Certified correlations of a spin-½ Heisenberg strip with three sites, two triangles and two squares per cell

Each cell n ∈ ℤ has spins aₙ, bₙ and cₙ of length ½ (ħ = 1), and

H = Σₙ [aₙ·bₙ + 0.5 (aₙ·aₙ₊₁ + bₙ·bₙ₊₁ + cₙ·cₙ₊₁) + aₙ·bₙ₊₁ + bₙ·cₙ + cₙ·aₙ₊₂].

Bound the mean of O = cₙ·aₙ₊₂, averaged over n, in every ground state, and then other correlations.

Bounds are rounded outwards (lower ones down, upper ones up). Widths come from the printed bounds.

The spectrum of O runs from −0.75 to 0.25. A matrix-product state of bond dimension χ = 48 has energy at most U = −1.4142 per cell. A ground state of H is a trial state for H + tΣₙO, so if that operator's energy is at least L(t), then t⟨O⟩ ≥ L(t) − U.

For t = −1, that operator is the sum of the translates of

K = 0.5 a₁·b₁ + 0.5 a₂·b₂ + 0.4 a₁·a₂ + 0.1 a₂·a₃ + 0.5 b₁·b₂ + a₁·b₂ + 0.2 b₁·c₁ + 0.8 b₂·c₂ + 0.5 c₁·c₂.

The sectors of K begin at −1.3593 for total spin ½, −1.228 for 3/2, −0.720 for 5/2 and 1.125 for 7/2. So ⟨O⟩ ≤ (−1.360 + 1.4142)/(−1) ≤ −0.054.

Averaged over translations, any state's density matrix on the consecutive sites b₁, c₁, a₂, b₂, c₂, a₃, b₃, c₃, a₄, b₄, c₄ (written b₁…c₄) has equal marginals on its first and last eight spins. Minimizing the energy over all such matrices, at round values of t picked with hindsight from the optimization below, gives:

t | L(t) | ⟨O⟩
−2 | −1.395 | ≤ −0.009
−1 | −1.208 | ≤ −0.206
−0.5 | −1.319 | ≤ −0.190
0.5 | −1.752 | ≥ −0.676
1 | −2.038 | ≥ −0.624
2 | −2.690 | ≥ −0.638

With t optimized for each side, and shown rounded, the interval closes as follows. Each row rests on separate certificates, which are not printed. At infinite t, H drops out, which leaves a bound on O alone, such as an end of its spectrum. Widths are fractions of the operator's spectral range.

best cluster tried of each length, by L(0) | L(0) | best t (lower, upper) | ⟨O⟩ | width | time
c₁…b₃ | −2.262 | ∞, −1.01 | −0.75 to 0.106 | 86% | 0.06 s
a₁…a₃ | −1.697 | ∞, −0.913 | −0.75 to −0.086 | 66% | 0.06 s
a₁…b₃ | −1.660 | ∞, −0.909 | −0.75 to −0.169 | 58% | 0.1 s
c₁…b₄ | −1.572 | 1.55, −0.822 | −0.635 to −0.220 | 42% | 0.2 s
b₁…b₄ | −1.549 | 1.25, −0.827 | −0.624 to −0.226 | 40% | 0.6 s
b₁…c₄ | −1.510 | 1.13, −0.85 | −0.623 to −0.227 | 40% | 3 s

Without any U, b₁…c₄ allows −0.75 to 0.25; with U = −0.87499 (χ = 1), −0.75 to 0.245; with U = −1.153 (χ = 2), −0.738 to 0.053; with U = −1.315 (χ = 4), −0.688 to −0.119; with U = −1.381 (χ = 8), −0.649 to −0.190.

The same method bounds other means. The last two columns, from the density matrix that gives L(0) and from the trial state, are uncertified.

operator | spectral range | proved on b₁…c₄ | width | at L(0) | trial state
aₙ·bₙ | 1 | −0.541 to 0.231 | 77% | 0.076 | 0.080
aₙ·aₙ₊₁ | 1 | −0.408 to 0.111 | 52% | −0.171 | −0.150
bₙ·bₙ₊₁ | 1 | −0.408 to 0.114 | 52% | −0.177 | −0.150
aₙ·bₙ₊₁ | 1 | −0.640 to 0.024 | 66% | −0.429 | −0.423
bₙ·cₙ | 1 | −0.623 to −0.227 | 40% | −0.443 | −0.416
cₙ·aₙ₊₂ | 1 | −0.623 to −0.227 | 40% | −0.439 | −0.415
cₙ·cₙ₊₁ | 1 | −0.396 to 0.071 | 47% | −0.199 | −0.180
cₙ·aₙ₊₁ | 1 | −0.189 to 0.232 | 42% | 0.116 | 0.113
aₙ·cₙ | 1 | −0.317 to 0.247 | 56% | −0.082 | −0.072

The signs of ⟨aₙ·bₙ⟩, ⟨aₙ·aₙ₊₁⟩, ⟨bₙ·bₙ₊₁⟩, ⟨aₙ·bₙ₊₁⟩, ⟨cₙ·cₙ₊₁⟩, ⟨cₙ·aₙ₊₁⟩ and ⟨aₙ·cₙ⟩ stay open.